A ground-state bootstrap for a spin-½ chain with XIZ, XX and Z terms

Each site n ∈ ℤ has a spin ½, with Pauli matrices Xₙ, Yₙ, Zₙ, and

H = Σₙ [XₙZₙ₊₂ − 0.5 XₙXₙ₊₁ + 0.5 Zₙ].

Without a trial state, bound ⟨XₙZₙ₊₂⟩ and the energy per site, e, in every translation-invariant ground state.

Bounds are rounded outwards (lower ones down, upper ones up). Widths and percentages come from the printed bounds.

A ground state is stationary and no local operator A can lower its energy, so ⟨[H, A]⟩ = 0 and ⟨A†[H, A]⟩ ≥ 0. Here

[H, Xₙ] = 2i(0.5Yₙ + Xₙ₋₂Yₙ),
[H, Yₙ] = 2i(−0.5Xₙ − 0.5Xₙ₋₁Zₙ − 0.5ZₙXₙ₊₁ − Xₙ₋₂Xₙ + ZₙZₙ₊₂),
[H, Zₙ] = 2i(0.5Xₙ₋₁Yₙ + 0.5YₙXₙ₊₁ − YₙZₙ₊₂).

A semidefinite program over locally translation-invariant density matrices on four spins gives only ⟨XₙZₙ₊₂⟩ ≤ 1. Each line adds one equation, or the real part of one inequality, rescaled and with its strings translated to the origin. It was picked for its gain and brevity, from up to 12 violated ones tried at that step. Its value at the previous optimum and the program's new bound follow.
- A = Y₁Y₂: ⟨Z₁ − X₁X₂ + 4X₁Z₃⟩ ≤ 0 (was 4.00), and now ⟨XₙZₙ₊₂⟩ ≤ 0.324.
- A = X₁Z₂ + 2Y₁Y₂ + 2Z₁X₂: ⟨12X₁ + 13Z₁ − 2X₁X₂ + 20Z₁Z₂ + 44X₁Z₃ − 4Z₁X₃ + 8X₁X₄ + 8Z₁Z₄⟩ ≤ 0 (was 16.89), and now ⟨XₙZₙ₊₂⟩ ≤ 0.291.
- A = X₂ + iY₂ − 2X₁X₂: ⟨5Z₁ + 3X₁X₂ − 2X₁Z₂ + 11X₁Z₃ − 4X₁X₂Z₃⟩ ≤ 1 (was 4.52), and now ⟨XₙZₙ₊₂⟩ ≤ 0.239.
- A = Y₁Y₂ + 2Z₁X₂ − 2Z₁Z₂: ⟨4X₁ + 3Z₁ − 5X₁X₂ + 6X₁Z₂ − 2Z₁X₂ + 4Z₁Z₂ + 18X₁Z₃ + 4Z₁Z₃ + 4X₁Z₄⟩ ≤ 0 (was 4.98), and now ⟨XₙZₙ₊₂⟩ ≤ 0.210.

Starting afresh from e ≤ 1.105:
- A = 2Y₁X₂ − iY₁Y₂: ⟨4X₁ + 5Z₁ − 5X₁X₂ + 2Z₁Z₂ + 16X₁Z₃ − 2X₁X₂Z₃ + 4X₁Z₂Z₃ + 4X₁Z₃Z₄⟩ ≤ −2 (was 18.44), and now e ≤ 0.260.
- A = Y₂ − 2iZ₂ − X₁Y₂: ⟨6X₁ − 11Z₁ + 12X₁X₂ + 2X₁Z₂ − 4X₁X₃ − 18X₁Z₃ + 8X₁Z₄ − 2X₁X₂X₃ + 4X₁X₂Z₃ + 4X₁X₂Z₄⟩ ≥ 4 (was −15.50), and now e ≤ 0.059.
- A = 2X₂ − 2iY₂ − Z₁X₂: ⟨16X₁ + 5Z₁ − 10X₁X₂ − 8X₁Z₂ − 4Y₁Y₂ − 4Z₁Z₂ + 28X₁Z₃ − 8X₁Z₂Z₃⟩ ≤ −8 (was 10.17), and now e ≤ 0.006.
No short condition was found that clearly improves ⟨XₙZₙ₊₂⟩ ≥ −1.

The state may be averaged over complex conjugation and over the Pauli strings that commute with H, which settles many equations. With the remaining ones that fit the window (for single strings A within it), and the inequalities of all A on k adjacent spins, the bounds are as follows. Widths are those of e, relative to the estimate |e| ≈ 1.15948 from the trial state below.

spins | k | equations | ⟨XₙZₙ₊₂⟩ | e | width / |e| | time
3 | 1 | 1 | −1 to 0.326 | −1.260 to −0.124 | 98% | 0.05 s
4 | 2 | 6 | −1 to 0.051 | −1.255 to −0.237 | 88% | 0.1 s
5 | 3 | 28 | −0.617 to −0.388 | −1.16635 to −0.601 | 49% | 2 s
6 | 3 | 121 | −0.595 to −0.404 | −1.161 to −0.607 | 48% | 29 s

A matrix-product state of bond dimension 32 has ⟨XₙZₙ₊₂⟩ = −0.5703 and proves e ≤ −1.15948. On five spins:

conditions | ⟨XₙZₙ₊₂⟩
equations only | −0.692 to 0.690
equations, k = 1 | −0.692 to 0.278
equations, k = 2 | −0.692 to 0.028
equations, k = 3 | −0.617 to −0.388
e ≤ −1.15948 only | −0.620 to −0.549
equations, k = 3, e ≤ −1.15948 | −0.585 to −0.564

The interval from commutators, of width 0.229, is 3.2 times wider than the one from the trial energy, of width 0.071. On five spins positivity alone gives e ≥ −1.16849, and commutators raise that to −1.16635, closing about 24% of its gap to −1.15948. Without a trial state, the best bounds are −0.595 ≤ ⟨XₙZₙ₊₂⟩ ≤ −0.404 and −1.161 ≤ e ≤ −0.607. They come from the first table's row for six spins. The programs' certificates are not printed.